7 repelling beads joined by 10 springs

Classical beads a to g move in a plane. Each of the springs ab, af, bc, be, bg, cd, cf, de, ef, fg has the energy r²/2, and each of the 21 pairs of beads adds 1/r², r being their distance. Springs can cross. Enclose the lowest energy E₀.

Bounds are rounded outwards (lower ones down, upper ones up), the best c down, and energies in other dimensions up. Unless stated otherwise, gaps come from the printed bounds.

For any w > 0, 1/r² ≥ m(w) − wr²/2 with m = √(2w), and equality at w = 2/r⁴. Giving each pair a weight w leaves Σ m(w) plus a quadratic form in the positions, with the matrix Ω = L − L(w), where L is the springs' graph Laplacian and L(w) that of the weights. So Ω ⪰ 0 proves E₀ ≥ Σ m(w).

Equal weights. The degrees are 2, 4, 3, 2, 3, 4, 2, and det(λ − L) = λ(λ − 2)(λ − 3)(λ − 4)(λ³ − 11λ² + 34λ − 28). Its lowest nonzero root, 1.3187, must cover the eigenvalue 7w of L(w), so w = 0.1883 (rounded down) and E₀ ≥ 12.88.

Paths. There are 10, 9, 2 pairs at graph distances D = 1, 2, 3. Try w = c/D⁴. By Cauchy–Schwarz a pair's r² is at most D times the sum of r² along a shortest path, so it loads each spring there by c/D³, shared equally among such paths. The loads, divided by c, are
bc be cf ef: 1 + (25/12)/8 + (1/2)/27 = 1.2789
ab af bg fg: 1 + (7/4)/8 + (1/2)/27 = 1.2373
cd de: 1 + (4/3)/8 + 1/27 = 1.2037
Loads up to 1 keep Ω ⪰ 0, so c ≈ 0.7819. The unrounded c gives m ≈ 1.2505, 0.3126, 0.1389 and E₀ ≥ 15.59. Testing Ω directly allows c = 0.8495, for 16.25.

Free weights. E is convex in the Gram matrix of the beads, so its minimum in 6 dimensions is easy to find, and its unrounded distances give the best w, here rounded down.
pairs | D | r | w | m | r in 2D
ab af bg fg | 1 | 1.320 | 0.659 | 1.1480 | 1.09–1.63
bc be cf ef | 1 | 1.345 | 0.611 | 1.1054 | 1.12–1.62
cd de | 1 | 1.292 | 0.717 | 1.1975 | 1.26
ac ae cg eg | 2 | 2.000 | 0.125 | 0.5000 | 2.19–2.58
ag | 2 | 1.779 | 0.199 | 0.6309 | 1.40
bd df | 2 | 2.069 | 0.109 | 0.4669 | 2.25
bf | 2 | 1.312 | 0.674 | 1.1610 | 1.04
ce | 2 | 1.491 | 0.404 | 0.8989 | 1.31
ad dg | 3 | 2.827 | 0.0312 | 0.2498 | 3.34
Ω has the diagonal 0.202, 0.677, 0.407, 0.286, 0.407, 0.677, 0.202, and exact elimination finds only the positive pivots 0.202, 0.101, 0.02, 0.003, 0.002, 0.002. So E₀ ≥ 17.53. Weights of 14 digits (<0.01 s) give 17.54, and with the best of 150 descents in 2D,
17.54 ≤ E₀ ≤ 18.67.

Relative to the upper bound, the gap is 31% with equal weights, 16% with paths, 13% with the best c and 6.1% with free weights. The relaxed optimum spans 4 dimensions (numerically), with Σx² = 5.76, 1.58, 1.11, 0.861 along its principal axes. The trial has Σx² = 8.88, 2.39. Of the gap, from unrounded values, 2.2% is the quadratic form Ω, and the tangents lose 97.8%, led by the rows of ab (33.1%), bc (26.8%) and ac (13.4%). The best energies found in 1D (25.27) and in 3D (17.64) obey the same bound.